Density-matrix bounds for gallane (GaH₃) along its umbrella motion at Ga, (6e, 7o)

The model geometry is planar D3h, with these bond lengths in Å: each Ga–H 1.57. The three bonds of Ga make equal angles θ with a plane through it, and are tilted rigidly, at fixed azimuths, to θ = 0°, 10°, 15°, 20°, 25°, 30° and 40°. At each point H is the Coulomb Hamiltonian of 6 electrons in the 7 natural orbitals of a ¹A′ CASSCF/cc-pVDZ solution, with 14 inner orbitals (10 a′, 4 a″) kept full. This finite model is defined by its integrals in double precision, and its lower bounds say nothing about the continuum.

Orbitals at 10° (Cs labels; main atomic weights; outer means beyond the valence shells):
1 (a′): σ(Ga–H); Ga 4s 51%, H2/H3 1s 39%
2 (a″): σ(Ga–H2, Ga–H3); H2/H3 1s 60%, Ga 4p 39%
3 (a′): σ(Ga–H1); H1 1s 47%, Ga 4p 38%
4 (a′): σ*(Ga–H); Ga 4s 46%, H2/H3 1s 34%
5 (a″): σ*(Ga–H2, Ga–H3); Ga 4p 55%, H2/H3 1s 39%
6 (a′): σ*(Ga–H1); Ga 4p 55%, H1 1s 27%
7 (a′): outer

E(θ) is H's lowest singlet eigenvalue, in millihartree (mEh) from −1924.919 hartree. The correlation energy will mean its depth below the restricted Hartree–Fock solution of H that is reached from Φ, the closed-shell determinant of these orbitals with most weight in that state. How do the lower bounds hold up along this path, and do MP2 or coupled cluster fall below them?

Energy bounds are rounded outwards (lower ones down, upper ones up), and MP2, CCSD and CCSD(T) energies towards E. The bounds' gaps, and the percentages that follow, come from the printed numbers.

⟨H⟩ is linear in the one- and two-electron density matrices (the moments), so its minimum under conditions that every state obeys is a lower bound, here certified in interval arithmetic. The minimizing moments are called the optimum. With annihilators a, occupations n = a†a and their total N, ⟨B†B⟩ ≥ 0 for any linear combination B of monomials aa (D), a†a† (Q) or a†a (G). For aaa (T1) or a†aa (T2), the three-electron terms cancel in ⟨B†B + BB†⟩ ≥ 0. The moments are spin-invariant, and obey the sum rules ⟨X(N − 6)⟩ = ⟨XS_z⟩ = 0 for X = 1 or a†a.

Full CI gives the trial state Ψ (¹A′), which is numerically exact, so the gaps below are the lower bounds' own slack.
θ | natural occupations | weight of Φ | correlation energy | E ≤
0° | 1.98 1.97 1.97 0.04 0.02 0.02 0.01 | 0.96 | 48.5 | −57.353
10° | 1.98 1.97 1.97 0.04 0.02 0.02 0.01 | 0.96 | 49.8 | −49.920
15° | 1.98 1.97 1.97 0.04 0.02 0.02 0.01 | 0.96 | 51.3 | −40.590
20° | 1.98 1.97 1.96 0.04 0.02 0.02 0.01 | 0.95 | 53.6 | −27.436
25° | 1.98 1.96 1.96 0.05 0.03 0.02 0.01 | 0.95 | 56.5 | −10.326
30° | 1.97 1.96 1.95 0.05 0.03 0.03 0.01 | 0.94 | 60.3 | 10.948
40° | 1.96 1.94 1.94 0.07 0.04 0.04 0.01 | 0.92 | 70.8 | 67.387

Lower bounds, with each gap as a share of the correlation energy:
θ | DQ | DQG | DQG+T1 | DQG+T1+T2
0° | −98.9 (86%) | −61.59 (8.7%) | −58.170 (1.7%) | −57.382 (0.060%)
10° | −91.5 (83%) | −53.82 (7.8%) | −50.685 (1.5%) | −49.947 (0.054%)
15° | −82.6 (82%) | −44.17 (7.0%) | −41.312 (1.4%) | −40.616 (0.051%)
20° | −70.6 (81%) | −30.70 (6.1%) | −28.128 (1.3%) | −27.461 (0.047%)
25° | −55.3 (80%) | −13.33 (5.3%) | −11.015 (1.2%) | −10.353 (0.048%)
30° | −36.9 (79%) | 8.07 (4.8%) | 10.212 (1.2%) | 10.917 (0.051%)
40° | −0.4 (96%) | 63.91 (4.9%) | 66.147 (1.8%) | 67.327 (0.085%)
mean seconds | 0.05 | 0.1 | 0.2 | 1.4

Next is the DQG optimum, uncertified. An eigenvalue is the least value of a condition's mean square over B with coefficients of norm 1 (– if above −10⁻⁵).
θ | DQG gap | largest difference from Ψ's occupations | T1 eigenvalue | T2 eigenvalue | gap closed by T1
0° | 4.237 | 0.0038 | −0.0053 | −0.0076 | 81%
10° | 3.90 | 0.0035 | −0.0049 | −0.0074 | 80%
15° | 3.58 | 0.0032 | −0.0046 | −0.0071 | 80%
20° | 3.264 | 0.0030 | −0.0042 | −0.0069 | 79%
25° | 3.004 | 0.0028 | −0.0041 | −0.0069 | 77%
30° | 2.878 | 0.0026 | −0.0042 | −0.0075 | 74%
40° | 3.477 | 0.0076 | −0.0054 | −0.0093 | 64%

At 0°, where the DQG gap is largest in mEh, Ψ has the leading weights |2220000⟩ 0.963, |1121100⟩ 0.0059, |2022000⟩ 0.0042 (digits are occupations of that point's natural orbitals, in order). The DQG optimum violates T1, for example on orbitals 1 [σ(Ga–H)], 2 [σ(Ga–H2, Ga–H3)], 3 [σ(Ga–H1)], 4 [σ*(Ga–H)], 5 [σ*(Ga–H2, Ga–H3)] and 6 [σ*(Ga–H1)]. Take B₁ = a₄↓a₂↑a₁↑, B₂ = a₆↓a₂↑a₁↑ and B₃ = a₅↓a₃↑a₁↑ (braces are anticommutators).
rounded mean of | Ψ | DQG
{B₁†, B₁} = n₁↑n₂↑n₄↓ + (1−n₁↑)(1−n₂↑)(1−n₄↓) = 1 − n₁↑ − n₂↑ − n₄↓ + n₁↑n₂↑ + n₁↑n₄↓ + n₂↑n₄↓ | 0.0066 | 0.0077
{B₂†, B₂} = n₁↑n₂↑n₆↓ + (1−n₁↑)(1−n₂↑)(1−n₆↓) | 0.0054 | 0.0038
{B₃†, B₃} = n₁↑n₃↑n₅↓ + (1−n₁↑)(1−n₃↑)(1−n₅↓) | 0.0051 | 0.0035
{B₁†, B₂} = [n₁↑n₂↑ − (1−n₁↑)(1−n₂↑)]a†₄↓a₆↓ = −(1 − n₁↑ − n₂↑)a†₄↓a₆↓ | 0.0040 | 0.0039
{B₁†, B₃} = [n₁↑ + (1−n₁↑)]a†₂↑a†₄↓a₅↓a₃↑ = a†₂↑a†₄↓a₅↓a₃↑ | 0.0026 | 0.0022
{B₂†, B₃} = [n₁↑ + (1−n₁↑)]a†₂↑a†₆↓a₅↓a₃↑ = a†₂↑a†₆↓a₅↓a₃↑ | −0.0016 | −0.0034
For B = B₁ − B₂ − B₃, the last column gives ⟨B†B + BB†⟩ = 0.0077 + 0.0038 + 0.0035 − 2×0.0039 − 2×0.0022 − 2×0.0034 = −0.0040, against 0.0007 in Ψ. Alone, this 3×3 block gives E ≥ −61.36, closing 5.4% of the gap.

That optimum also violates T2, for example on orbitals 1 [σ(Ga–H)], 4 [σ*(Ga–H)] and 6 [σ*(Ga–H1)]. Take B₁ = a†₁↓a₄↑a₁↑ and B₂ = a†₆↓a₆↑a₄↑.
rounded mean of | Ψ | DQG
{B₁†, B₁} = n₁↑(1−n₁↓)n₄↑ + (1−n₁↑)n₁↓(1−n₄↑) = n₁↓ − n₁↑n₁↓ + n₁↑n₄↑ − n₁↓n₄↑ | 0.0048 | 0.0012
{B₂†, B₂} = n₄↑n₆↑(1−n₆↓) + (1−n₄↑)(1−n₆↑)n₆↓ | 0.0009 | −0.0001
{B₁†, B₂} = −[n₄↑ + (1−n₄↑)]a†₁↑a†₆↓a₆↑a₁↓ = −a†₁↑a†₆↓a₆↑a₁↓ | −0.0002 | −0.0013
The last column's −0.0001 for B₂ is already impossible, and the cross term makes it worse. For B = B₁ + B₂, ⟨B†B + BB†⟩ = 0.0012 − 0.0001 − 2×0.0013 = −0.0015, against 0.0053 in Ψ. Alone, this 2×2 block gives E ≥ −61.56, closing 0.7% of the gap.

At 10°, Ψ has the leading weights |2220000⟩ 0.961, |1121100⟩ 0.0062, |2022000⟩ 0.0044. The DQG optimum violates T2, for example on orbitals 1 [σ(Ga–H)], 4 [σ*(Ga–H)] and 6 [σ*(Ga–H1)]. Take B₁ = a†₁↓a₄↑a₁↑ and B₂ = a†₆↓a₆↑a₄↑.
rounded mean of | Ψ | DQG
{B₁†, B₁} = n₁↑(1−n₁↓)n₄↑ + (1−n₁↑)n₁↓(1−n₄↑) = n₁↓ − n₁↑n₁↓ + n₁↑n₄↑ − n₁↓n₄↑ | 0.0051 | 0.0012
{B₂†, B₂} = n₄↑n₆↑(1−n₆↓) + (1−n₄↑)(1−n₆↑)n₆↓ | 0.0009 | −0.0001
{B₁†, B₂} = −[n₄↑ + (1−n₄↑)]a†₁↑a†₆↓a₆↑a₁↓ = −a†₁↑a†₆↓a₆↑a₁↓ | −0.0002 | −0.0013
The last column's −0.0001 for B₂ is already impossible, and the cross term makes it worse. For B = B₁ + B₂, ⟨B†B + BB†⟩ = 0.0012 − 0.0001 − 2×0.0013 = −0.0015, against 0.0056 in Ψ. Alone, this 2×2 block gives E ≥ −53.78, closing 1.0% of the gap.

That optimum also violates T1, for example on orbitals 1 [σ(Ga–H)], 3 [σ(Ga–H1)] and 6 [σ*(Ga–H1)]. Take B₁ = a₆↑a₃↑a₁↓ and B₂ = a₆↓a₃↑a₁↑.
rounded mean of | Ψ | DQG
{B₁†, B₁} = n₁↓n₃↑n₆↑ + (1−n₁↓)(1−n₃↑)(1−n₆↑) = 1 − n₁↓ − n₃↑ − n₆↑ + n₁↓n₃↑ + n₁↓n₆↑ + n₃↑n₆↑ | 0.0035 | 0.0007
{B₂†, B₂} = n₁↑n₃↑n₆↓ + (1−n₁↑)(1−n₃↑)(1−n₆↓) | 0.0016 | 0.0000
{B₁†, B₂} = [n₃↑ + (1−n₃↑)]a†₁↓a†₆↑a₆↓a₁↑ = a†₁↓a†₆↑a₆↓a₁↑ | 0.0002 | 0.0013
In the last column B₂ has a mean square of about zero, which by Cauchy–Schwarz leaves no room for such a cross term. For B = B₁ − B₂, ⟨B†B + BB†⟩ = 0.0007 + 0.0000 − 2×0.0013 = −0.0019, against 0.0047 in Ψ. Alone, this 2×2 block gives E ≥ −53.80, closing 0.5% of the gap.

At 40°, Ψ has the leading weights |2220000⟩ 0.921, |1211100⟩ 0.012, |2202000⟩ 0.0093. The DQG optimum violates T2, for example on orbitals 1 [σ(Ga–H)], 2 [σ(Ga–H1)] and 3 [σ(Ga–H2, Ga–H3)]. Take B₁ = a†₃↓a₂↑a₁↑ and B₂ = a†₁↓a₃↑a₂↑.
rounded mean of | Ψ | DQG
{B₁†, B₁} = n₁↑n₂↑(1−n₃↓) + (1−n₁↑)(1−n₂↑)n₃↓ = n₃↓ + n₁↑n₂↑ − n₁↑n₃↓ − n₂↑n₃↓ | 0.018 | 0.020
{B₂†, B₂} = (1−n₁↓)n₂↑n₃↑ + n₁↓(1−n₂↑)(1−n₃↑) | 0.006 | 0.000
{B₁†, B₂} = [n₂↑ + (1−n₂↑)]a†₁↑a†₁↓a₃↓a₃↑ = a†₁↑a†₁↓a₃↓a₃↑ | 0.008 | 0.010
In the last column B₂ has a mean square of about zero, which by Cauchy–Schwarz leaves no room for such a cross term. For B = B₁ − 2B₂, ⟨B†B + BB†⟩ = 0.020 + 4×0.000 − 4×0.010 = −0.020, against 0.010 in Ψ. Alone, this 2×2 block, the better of two tried, gives E ≥ 64.03, closing 3.5% of the gap.

MP2, CCSD (iterated from the CISD amplitudes) and CCSD(T) are floating-point values for the same H, on the restricted Hartree–Fock solution that Φ relaxes to.
θ | HOMO–LUMO gap (hartree) | MP2 | CCSD | CCSD(T)
0° | 0.81 | −40.8 | −57.12 | −57.277
10° | 0.78 | −32.8 | −49.70 | −49.849
15° | 0.76 | −22.7 | −40.39 | −40.525
20° | 0.72 | −8.4 | −27.243 | −27.379
25° | 0.68 | 10.2 | −10.148 | −10.279
30° | 0.64 | 33.4 | 11.114 | 10.981
40° | 0.52 | 95.2 | 67.566 | 67.391
All the values shown lie above the upper bounds, and so above E.

One point's lower bound and another's upper bound enclose E(40°) − E(0°), which the trial energies put at 124.74.
conditions | at least | at most | width over that
DQG | 63.91 − (−57.353) = 121.263 | 67.387 − (−61.59) = 128.977 | 6.2%
DQG+T1 | 66.147 − (−57.353) = 123.5 | 67.387 − (−58.170) = 125.557 | 1.6%
DQG+T1+T2 | 67.327 − (−57.353) = 124.68 | 67.387 − (−57.382) = 124.769 | 0.071%
DQG proves that 0° is the lowest of these points in this orbital space, whereas DQ cannot rule out 10°, 15° or 20°.